Ising network of six spins with a uniform cavity mode

With Pauli matrices X, Y, Z, and no cut-off on the quanta, whose energy is the unit,
H = h + a†a + gV(a + a†), g = 0.3,
h = 0.25(X₁ + X₂ + X₃ + X₄ + X₅ + X₆) + 0.5(Z₁Z₂ + Z₁Z₄ + Z₂Z₃ + Z₂Z₆ + Z₃Z₄ + Z₃Z₅ + Z₃Z₆ + Z₄Z₅ + Z₄Z₆),
V = Z₁ + Z₂ + Z₃ + Z₄ + Z₅ + Z₆.
Enclose the lowest energy E.

Bounds are rounded outwards (lower ones down, upper ones up). Gaps come from the printed numbers.

h has the lowest level −3.02566. With |A|² = A†A, dropping |a + gV|² leaves h − 0.09V² ≥ −3.245, where
V² = 6 + 2(Z₁Z₂ + Z₁Z₃ + Z₁Z₄ + Z₁Z₅ + Z₁Z₆ + Z₂Z₃ + Z₂Z₄ + Z₂Z₅ + Z₂Z₆ + Z₃Z₄ + Z₃Z₅ + Z₃Z₆ + Z₄Z₅ + Z₄Z₆ + Z₅Z₆).
The bound ignores the commutators
C = [h, V] = −0.5i(Y₁ + Y₂ + Y₃ + Y₄ + Y₅ + Y₆),
D = [V, C] = −X₁ − X₂ − X₃ − X₄ − X₅ − X₆,
C†C = 1.5 + 0.5(Y₁Y₂ + Y₁Y₃ + Y₁Y₄ + Y₁Y₅ + Y₁Y₆ + Y₂Y₃ + Y₂Y₄ + Y₂Y₅ + Y₂Y₆ + Y₃Y₄ + Y₃Y₅ + Y₃Y₆ + Y₄Y₅ + Y₄Y₆ + Y₅Y₆).

Eigenstates have ⟨[H, Va]⟩ = ⟨(C − V)a − gV²⟩ = 0. Adding cg times this and its adjoint turns the square into |a + g(1 − c)V − gcC|², and leaves h − g²[(1 + c²)V² − c(1 − c)D + c²C†C]. Its lowest level, a lower bound on E for any c, is at least −3.228 at c = 0.1, −3.224 at 0.15, −3.223 at 0.2, −3.226 at 0.25 and −3.233 at 0.3 (near the best of eleven values tried, 20 ms in all). For c = 0.2 the operator is
h − 0.0936V² + 0.0144D − 0.0036C†C = −0.567 + 0.2356(X₁ + X₂ + X₃ + X₄ + X₅ + X₆) − 0.0018(Y₁Y₂ + Y₁Y₃ + Y₁Y₄ + Y₁Y₅ + Y₁Y₆ + Y₂Y₃ + Y₂Y₄ + Y₂Y₅ + Y₂Y₆ + Y₃Y₄ + Y₃Y₅ + Y₃Y₆ + Y₄Y₅ + Y₄Y₆ + Y₅Y₆) + 0.3128(Z₁Z₂ + Z₁Z₄ + Z₂Z₃ + Z₂Z₆ + Z₃Z₄ + Z₃Z₅ + Z₃Z₆ + Z₄Z₅ + Z₄Z₆) − 0.1872(Z₁Z₃ + Z₁Z₅ + Z₁Z₆ + Z₂Z₄ + Z₂Z₅ + Z₅Z₆).

The adiabatic bound works with the coordinate q = (a + a†)/2 instead. The zero-point energy of an oscillator of frequency κ gives a†a ≥ (1 − κ²)q² − (1 − κ)/2, and what is left can be minimized at each q. The lowest level of h + 0.6qV is concave in q, so it lies above its chords, and its slope is at most 3.6 in size. At q = 0, ±0.4, …, ±2.4 it is at least −3.026, −3.296, −3.691, −4.139, −4.616, −5.13, −5.753. With κ = 0.55 the worst piece is −2.901 − 0.9875q + 0.6975q² − 0.225, at q ≈ 0.708, so E ≥ −3.476. A finer and wider grid gives −3.469 at κ = 0.5, and a coherent state at q = 0.5 gives E ≤ −3.136.

Ritz gives −3.152 with 1 quantum, −3.1838 with 2 and −3.190102 with 4. From below, E ≥ x if every 64×64 pivot Fₙ = h + n − x − (n + 1)g²VFₙ₊₁⁻¹V is positive, where a completed square shows Fₙ ≥ n/2 for large n. With that and Ritz at 23 quanta, E is in [−3.1901909, −3.1901908] (70 ms). Relative to the shift from h's level (≈ 0.165) the gaps are 33% (square), 20% (commutator) and 169% (adiabatic).

uncertified means | h | V² | D | C†C
lowest level at c = 0 | −2.98 | 2.92 | 2.78 | 1.74
at c = 0.2 | −2.98 | 2.98 | 2.65 | 1.72
Ritz state, with ⟨a†a⟩ ≈ 0.19 | −2.95 | 2.97 | 2.44 | 1.83

As g varies, with the lower bounds on the left:
g | square | commutator (c) | adiabatic (κ) | E | coherent state
0.075 | −3.037 | −3.036 (0.2) | −3.089 (0.92) | [−3.034, −3.033] | −3.025
0.15 | −3.073 | −3.067 (0.2) | −3.184 (0.8) | [−3.058, −3.057] | −3.034
0.225 | −3.139 | −3.125 (0.2) | −3.308 (0.65) | [−3.106, −3.105] | −3.065
0.3 | −3.245 | −3.223 (0.2) | −3.469 (0.5) | [−3.191, −3.190] | −3.136
0.45 | −3.691 | −3.651 (0.15) | −3.933 (0.25) | [−3.558, −3.557] | −3.503
0.6 | −8.553 | −8.552 (0.01) | −9.028 (0) | [−8.532, −8.531] | −8.520